Local energies of the spin-1 XXZ J₁–J₂ chain with single-ion anisotropy

Each site n ∈ ℤ has a spin Sₙ of length 1 (ħ = 1), and

H = Σₙ [SˣₙSˣₙ₊₁ + SʸₙSʸₙ₊₁ + 0.25 SᶻₙSᶻₙ₊₁ + 0.5 (SˣₙSˣₙ₊₂ + SʸₙSʸₙ₊₂) + 0.125 SᶻₙSᶻₙ₊₂ + (Sᶻₙ)²].

Bound the ground-state energy per site, e, by Barta's inequality with Jastrow functions.

Bounds are rounded outwards (lower ones down, upper ones up). Gaps come from the printed bounds.

No pattern of turns by π about z, repeating every one or two sites, makes all off-diagonal elements negative. So replace each by minus its size, which gives an energy e′ ≤ e. The gaps below include e − e′. The ground state is then nonnegative, so for any ψ > 0, e′ is an average of the local energy Hψ/ψ per site over configurations, and at least its minimum. For spins of length s and z component m, put ψ = φ Π √binomial(2s, s + m). A step from m to m ± 1 then contributes s ∓ m in place of a square root. In patterns, +, 0 and − are m = 1, 0 and −1.

For φ = 1 the local energy is 1.375 on the repeated pattern +, −1.5 on 0, −0.6875 on +0, −1.125 on +−, −35/24 on +0− and −1.3125 on +00−, and a search of all patterns finds nothing lower than −1.5.

For φ = Πₙ u^((Sᶻₙ)²) v^(SᶻₙSᶻₙ₊₁) w^(SᶻₙSᶻₙ₊₂), lowering Sᶻₙ and raising Sᶻₙ₊₁ multiplies φ by u^(−2Sᶻₙ + 2Sᶻₙ₊₁ + 2) v^(−Sᶻₙ₋₁ + Sᶻₙ − Sᶻₙ₊₁ + Sᶻₙ₊₂ − 1) w^(−Sᶻₙ₋₂ + Sᶻₙ₋₁ − Sᶻₙ₊₂ + Sᶻₙ₊₃); lowering Sᶻₙ and raising Sᶻₙ₊₂, by u^(−2Sᶻₙ + 2Sᶻₙ₊₂ + 2) v^(−Sᶻₙ₋₁ + Sᶻₙ₊₃) w^(−Sᶻₙ₋₂ + Sᶻₙ − Sᶻₙ₊₂ + Sᶻₙ₊₄ − 1) (with the values before the move).

pattern | local energy | at u = 13/15, v = 5/6, w = 11/12
+ | 1.375 | 1.3750
0 | −u²v⁻¹ − 0.5u²w⁻¹ | −1.31103
+0 | 0.5625 − vw⁻² − 0.25u²w⁻¹ | −0.6341
+− | 0.875 − 2u⁻²v³w⁻⁴ | −1.3074
++−− | 0.875 − u⁻²v⁻¹w⁴ − u⁻²w³ | −1.2785
+00− | 0.4375 − 0.5(u⁻²v + w + vw⁻²) − 0.125(u²v⁻³w⁴ + u²vw⁻⁴) | −1.2968
++−−0 | 0.575 − 0.2u⁻²v⁻²w³ − 0.8u⁻²v⁻¹w² − 0.4v⁻²w² | −1.2783

Each piece of the local energy depends on at most seven consecutive spins, so a configuration is a path through overlapping words, and the lowest is a cycle. The table shows a few, including the lowest from a search of them all, the pattern 0, so e ≥ −1.3111.

A matrix-product state of bond dimension 32 gives e ≤ −0.517. Each row below optimizes one factor for every product of z components of its type and of even degree. The factors printed above were simplified, so a row of the same type can do better. A gap is the distance to −0.517 as a fraction of that bound's depth below the infinite-temperature energy of 2/3.

products | factors | e ≥ | gap | some lowest patterns | time
one site | 1 | −1.476 | 81% | 0, +0− | 0.01 s
pairs, distance ≤ 1 | 2 | −1.430 | 77% | 0, +0−, ++−− | 0.01 s
pairs, distance ≤ 2 | 3 | −1.303 | 66% | 0, +−, ++−− | 0.02 s
pairs, distance ≤ 3 | 4 | −1.284 | 65% | 0, +−0, ++0−− | 0.1 s
degree ≤ 4, distance ≤ 2 | 8 | −1.295 | 66% | 0, +−, +00− | 0.04 s
degree ≤ 4, distance ≤ 3 | 17 | −1.268 | 63% | 0, ++0−−, ++−−0 | 0.5 s

So local energies and that state give −1.268 ≤ e ≤ −0.517. The lower bound comes from the optimized factors of the row “degree ≤ 4, distance ≤ 3”, by a separate certificate that is not printed. For comparison, locally translation-invariant density matrices on five spins give e ≥ −0.536 (0.3 s), a gap of 0.019, which is 40 times narrower than the 0.751 of local energies. Altogether, with those density matrices, −0.536 ≤ e ≤ −0.517.